A spin-1 Coulomb problem with Rashba coupling, in a Zeeman field

In effective atomic units, H = ½p² + 0.2(S_xp_y − S_yp_x) − S_z − 1/r, with spin-1 matrices S. Enclose E, the second level with J_z = L_z + S_z = 1 and even parity in z, in the 3D continuum.

Bounds are rounded outwards (lower ones down, upper ones up). Gaps and percentages come from the printed numbers.

Without the attraction, H₀ has the lowest band ½p² − √((0.2p_y)² + (0.2p_x)² + 1²). At its minimum the spin lies along the field, and the energy is E₀ = −1.

Giving 0.48p² to the attraction puts its second level in this sector, n = 2, at −0.125/0.96. Then the band of H₀ − 0.48p² starts at −1. Together, E ≥ −1.1303.

To prove E ≥ ε, show that H − ε has at most one negative eigenvalue. For a share t of the kinetic energy, write H − ε = [t(p² + λ²)/2 − 1/r] + W. The bracket is diagonal in the Sturmians, which are Coulomb functions with the common exponent λ and ⟨1/r⟩ = 1. Its entries are tλn − 1, with n = radial nodes + ℓ + 1, so only the first few are negative. If W ≥ 0, then W ≥ WP(PWP)⁻¹PW for any projector P (Aronszajn), and with P on a few Sturmians that leaves a finite matrix.

Now P takes all Sturmians with n ≤ N. The upper bound is Rayleigh–Ritz's in the same shells, with its own λ, and both are checked in interval arithmetic.
N | functions | λ | t | lower | upper | gap/binding | seconds, given λ
2 | 3 | 0.5 | 0.964 | −1.1317 | −1.1250 | 0.053 | 0.01
3 | 7 | 0.5 | 0.96 | −1.12835 | −1.12716 | 0.0093 | 0.009
5 | 19 | 0.6 | 0.7 | −1.127546 | −1.127498 | 3.8e-4 | 0.01
7 | 37 | 0.8 | 0.398 | −1.12751088 | −1.12750952 | 1.1e-5 | 0.02
10 | 75 | 0.8 | 0.39 | −1.1275101859 | −1.1275101840 | 1.5e-8 | 0.02
The binding energy obeys 0.1275101840 ≤ E₀ − E ≤ 0.1275101859, and relative gaps use its lower end. The earlier lower bound falls short of the best upper one by 2.2% (shared kinetic energy).

Keeping only the lowest angular momenta, at N = 7 and the same λ, with t searched afresh:
max ℓ | its weight in ψ at N = 10 (uncertified) | lower | upper
0 | 0.9979 | −1.177 | −1.1249
1 | 0.0020 | −1.1348 | −1.12748
2 | 6.2e-5 | −1.1275157 | −1.12750924
3 | 2.1e-7 | −1.12751090 | −1.12750952
4 | 5.1e-9 | −1.12751088 | −1.12750952

The best Ritz function's moments (uncertified) are ⟨1/r⟩ ≈ 0.254, ⟨r⟩ ≈ 5.89, ⟨S_xp_y − S_yp_x⟩ ≈ −0.0256 and ⟨S_z⟩ ≈ 0.998.

Other levels, bounded the same way:
sector | level | lower | upper | level − E ≥ | ≤
J_z = 0, even in z | 1 | −1.13107 | −1.13106 | −0.00356 | −0.00354
J_z = 2, even in z | 1 | −1.12860 | −1.12859 | −0.00109 | −0.00107
J_z = −1, even in z | 1 | −1.05767 | −1.05766 | 0.06984 | 0.06986
J_z = 1, even in z | 1 | −1.50728 | −1.50725 | −0.37977 | −0.37973

Varying the Zeeman field:
Zeeman field | E₀ | binding at least | at most
0 | −0.02 | 0.13610 | 0.13611
0.5 | −0.5 | 0.12930 | 0.12931
1 | −1 | 0.12751 | 0.12752
2 | −2 | 0.12639 | 0.12640
4 | −4 | 0.12574 | 0.12576